Density-matrix bounds for HAlF as the Al–F bond stretches, (7e, 6o)

The model geometry is Cs, with these bond lengths in Å: Al–F 1.67; Al–H 1.61. Angle: H–Al–F 116°. From there Al–F is set to r = 1.4, 1.67, 2, 2.4, 2.8, 3.3 and 4.2 Å, the pieces moving rigidly. At each point H is the Coulomb Hamiltonian of 7 electrons in the 6 natural orbitals of a ²A′ CASSCF/cc-pVDZ solution, with 8 inner orbitals (7 a′, 1 a″) kept full. This finite model is defined by its integrals in double precision, and its lower bounds say nothing about the continuum.

Orbitals at 1.67 Å (Cs labels; main atomic weights; outer means beyond the valence shells):
1 (a′): F 2p
2 (a′): on F; F 2p 83%
3 (a″): F 2pπ
4 (a′): on Al; Al 3p 48%, Al 3s 41%
5 (a″): outer F p
6 (a′): partly outer F p

E(r) is H's lowest doublet eigenvalue, in millihartree (mEh) from −341.968 hartree. The correlation energy will mean its depth below Φ, the high-spin determinant of these orbitals with most weight in that state. How do the lower bounds hold up along this path, and what do they prove about its shape?

Energy bounds are rounded outwards (lower ones down, upper ones up). The gaps and percentages that follow come from the printed numbers, and are rounded up where marked ≤.

⟨H⟩ is linear in the one- and two-electron density matrices (the moments), so its minimum under conditions that every state obeys is a lower bound, here certified in interval arithmetic. The minimizing moments are called the optimum. With annihilators a, occupations n = a†a and their total N, ⟨B†B⟩ ≥ 0 for any linear combination B of monomials aa (D), a†a† (Q) or a†a (G). For aaa (T1) or a†aa (T2), the three-electron terms cancel in ⟨B†B + BB†⟩ ≥ 0. With S_z = S = 1/2, the sum rules are ⟨X(N↑ − 4)⟩ = ⟨X(N↓ − 3)⟩ = ⟨XS₊⟩ = 0 for X = 1 or a†a.

Full CI gives the trial state Ψ (²A′), which is numerically exact, so the gaps below are the lower bounds' own slack.
r | natural occupations | weight of Φ | correlation energy | E ≤
1.4 Å | 2.00 1.99 1.98 1.00 0.02 0.01 | 0.98 | 48.6 | 21.392
1.67 Å | 2.00 1.98 1.98 1.00 0.02 0.02 | 0.98 | 52.9 | −53.263
2 Å | 2.00 1.98 1.97 1.00 0.03 0.02 | 0.98 | 58.7 | −25.787
2.4 Å | 2.00 1.98 1.96 1.00 0.04 0.02 | 0.97 | 64.0 | 38.257
2.8 Å | 2.00 1.98 1.93 1.01 0.07 0.02 | 0.95 | 74.9 | 92.058
3.3 Å | 2.00 1.99 1.91 1.00 0.09 0.01 | 0.95 | 31.1 | 113.939
4.2 Å | 2.00 1.99 1.92 1.00 0.08 0.01 | 0.95 | 28.5 | 114.410

Lower bounds, with each gap as a share of the correlation energy:
r | DQ | DQG | DQG+T1 | DQG+T1+T2
1.4 Å | −118.2 (287%) | 20.775 (1.3%) | 20.986 (0.84%) | 21.316 (0.16%)
1.67 Å | −232.1 (338%) | −54.042 (1.5%) | −53.764 (0.95%) | −53.365 (0.19%)
2 Å | −227 (343%) | −26.783 (1.7%) | −26.455 (1.1%) | −25.894 (0.18%)
2.4 Å | −153.4 (299%) | 36.851 (2.2%) | 37.396 (1.3%) | 38.190 (0.10%)
2.8 Å | −59.6 (202%) | 89.80 (3.0%) | 90.964 (1.5%) | 92.012 (0.061%)
3.3 Å | 3.4 (355%) | 112.812 (3.6%) | 113.523 (1.3%) | 113.923 (0.051%)
4.2 Å | 8.4 (372%) | 114.034 (1.3%) | 114.344 (0.23%) | 114.408 (≤ 0.0071%)
mean seconds | 0.2 | 0.3 | 0.6 | 3.7

Next is the DQG optimum, uncertified. An eigenvalue is the least value of a condition's mean square over B with coefficients of norm 1 (– if above −10⁻⁵).
r | DQG gap | largest difference from Ψ's occupations | T1 eigenvalue | T2 eigenvalue | gap closed by T1
1.4 Å | 0.617 | 0.0005 | −0.00023 | −0.00035 | 34%
1.67 Å | 0.779 | 0.0007 | −0.00032 | −0.00050 | 36%
2 Å | 0.996 | 0.0012 | −0.00047 | −0.00077 | 33%
2.4 Å | 1.406 | 0.0022 | −0.0010 | −0.0017 | 39%
2.8 Å | 2.258 | 0.0032 | −0.0018 | −0.0032 | 52%
3.3 Å | 1.127 | 0.0072 | −0.0013 | −0.0030 | 63%
4.2 Å | 0.376 | 0.0028 | −0.0017 | −0.0027 | 82%

At 1.67 Å, Ψ has the leading weights |222100⟩ 0.982, |211111⟩ 0.0072, |220120⟩ 0.0045 (digits are occupations of that point's natural orbitals, in order). The DQG optimum violates T2, for example on orbitals 2 [on F], 3 [F 2pπ], 5 [outer F p] and 6 [partly outer F p]. Take B₁ = a†₆↓a₆↑a₅↑ and B₂ = a†₃↓a₆↑a₂↑ (braces are anticommutators).
rounded mean of | Ψ | DQG
{B₁†, B₁} = n₅↑n₆↑(1−n₆↓) + (1−n₅↑)(1−n₆↑)n₆↓ = n₆↓ + n₅↑n₆↑ − n₅↑n₆↓ − n₆↑n₆↓ | 0.00270 | 0.00253
{B₂†, B₂} = n₂↑(1−n₃↓)n₆↑ + (1−n₂↑)n₃↓(1−n₆↑) | 0.00023 | −0.00005
{B₁†, B₂} = [n₆↑ + (1−n₆↑)]a†₃↓a†₅↑a₆↓a₂↑ = a†₃↓a†₅↑a₆↓a₂↑ | 0.00066 | 0.00066
The last column's −0.00005 for B₂ is already impossible, and the cross term makes it worse. For B = B₁ − 3B₂, ⟨B†B + BB†⟩ = 0.00253 − 9×0.00005 − 6×0.00066 = −0.00188, against 0.00081 in Ψ. Alone, this 2×2 block gives E ≥ −54.036, closing 0.8% of the gap.

That optimum also violates T1, for example on orbitals 2 [on F], 3 [F 2pπ], 5 [outer F p] and 6 [partly outer F p]. Take B₁ = a₆↑a₃↓a₂↓ and B₂ = a₅↓a₃↓a₃↑.
rounded mean of | Ψ | DQG
{B₁†, B₁} = n₂↓n₃↓n₆↑ + (1−n₂↓)(1−n₃↓)(1−n₆↑) = 1 − n₂↓ − n₃↓ − n₆↑ + n₂↓n₃↓ + n₂↓n₆↑ + n₃↓n₆↑ | 0.00292 | 0.00268
{B₂†, B₂} = n₃↑n₃↓n₅↓ + (1−n₃↑)(1−n₃↓)(1−n₅↓) | 0.00023 | −0.00003
{B₁†, B₂} = [n₃↓ + (1−n₃↓)]a†₂↓a†₆↑a₅↓a₃↑ = a†₂↓a†₆↑a₅↓a₃↑ | 0.00068 | 0.00063
The last column's −0.00003 for B₂ is already impossible, and the cross term makes it worse. For B = B₁ − 3B₂, ⟨B†B + BB†⟩ = 0.00268 − 9×0.00003 − 6×0.00063 = −0.00137, against 0.00091 in Ψ. Alone, this 2×2 block gives E ≥ −54.037, closing 0.6% of the gap.

At 2.8 Å, where the DQG gap is largest in mEh, Ψ has the leading weights |222100⟩ 0.949, |220120⟩ 0.018, |221110⟩ 0.0092. The DQG optimum violates T1, for example on orbitals 1 [F 2s], 2 [F 2pπ] and 6 [outer F p]. For B = a₆↓a₂↓a₁↑, {B†, B} = n₁↑n₂↓n₆↓ + (1−n₁↑)(1−n₂↓)(1−n₆↓) = 1 − n₁↑ − n₂↓ − n₆↓ + n₁↑n₂↓ + n₁↑n₆↓ + n₂↓n₆↓ has the mean 0.0001 in Ψ, but −0.0004 in that optimum. Alone, this inequality gives E ≥ 89.88, closing 3.5% of the gap.

That optimum also violates T2, for example on orbitals 2 [F 2pπ], 5 [σ*(Al–F)] and 6 [outer F p]. Take B₁ = a†₅↑a₆↓a₂↑ and B₂ = a†₅↓a₆↓a₂↓.
rounded mean of | Ψ | DQG
{B₁†, B₁} = n₂↑(1−n₅↑)n₆↓ + (1−n₂↑)n₅↑(1−n₆↓) = n₅↑ − n₂↑n₅↑ + n₂↑n₆↓ − n₅↑n₆↓ | 0.0034 | 0.0025
{B₂†, B₂} = n₂↓(1−n₅↓)n₆↓ + (1−n₂↓)n₅↓(1−n₆↓) | 0.0005 | 0.0001
{B₁†, B₂} = −[n₆↓ + (1−n₆↓)]a†₂↑a†₅↓a₅↑a₂↓ = −a†₂↑a†₅↓a₅↑a₂↓ | −0.0007 | −0.0017
In the last column the cross term's size exceeds the Cauchy–Schwarz limit √(0.0025×0.0001) = 0.0005. For B = B₁ + 2B₂, ⟨B†B + BB†⟩ = 0.0025 + 4×0.0001 − 4×0.0017 = −0.0039, against 0.0026 in Ψ. Alone, this 2×2 block gives E ≥ 89.86, closing 2.7% of the gap.

At 4.2 Å, Ψ has the leading weights |222100⟩ 0.954, |220120⟩ 0.042, |202102⟩ 0.0030. The DQG optimum violates T1, for example on orbitals 2 [F 2pπ], 4 [F 2p] and 6 [outer F p]. Take B₁ = a₆↓a₆↑a₄↓ and B₂ = a₄↓a₂↓a₂↑.
rounded mean of | Ψ | DQG
{B₁†, B₁} = n₄↓n₆↑n₆↓ + (1−n₄↓)(1−n₆↑)(1−n₆↓) = 1 − n₄↓ − n₆↑ − n₆↓ + n₄↓n₆↑ + n₄↓n₆↓ + n₆↑n₆↓ | 0.9965 | 0.9966
{B₂†, B₂} = n₂↑n₂↓n₄↓ + (1−n₂↑)(1−n₂↓)(1−n₄↓) | 0.0032 | 0.0016
{B₁†, B₂} = [n₄↓ + (1−n₄↓)]a†₆↑a†₆↓a₂↓a₂↑ = a†₆↑a†₆↓a₂↓a₂↑ | −0.0561 | −0.0566
In the last column the cross term's size exceeds the Cauchy–Schwarz limit √(0.9966×0.0016) = 0.0399. For B = B₁ + 13B₂, ⟨B†B + BB†⟩ = 0.9966 + 169×0.0016 − 26×0.0566 = −0.2046, against 0.0787 in Ψ. Alone, this 2×2 block, the better of two tried, gives E ≥ 114.145, closing 30% of the gap.

One point's lower bound and another's upper bound enclose E(4.2 Å) − E(1.67 Å), which the trial energies put at 167.673.
conditions | at least | at most | width over that
DQG | 114.034 − (−53.263) = 167.297 | 114.410 − (−54.042) = 168.452 | 0.69%
DQG+T1 | 114.344 − (−53.263) = 167.607 | 114.410 − (−53.764) = 168.174 | 0.34%
DQG+T1+T2 | 114.408 − (−53.263) = 167.671 | 114.410 − (−53.365) = 167.775 | 0.062%
DQG proves that 1.67 Å is the lowest of these points in this orbital space, whereas DQ cannot rule out 1.4 Å, 2 Å, 2.4 Å or 2.8 Å.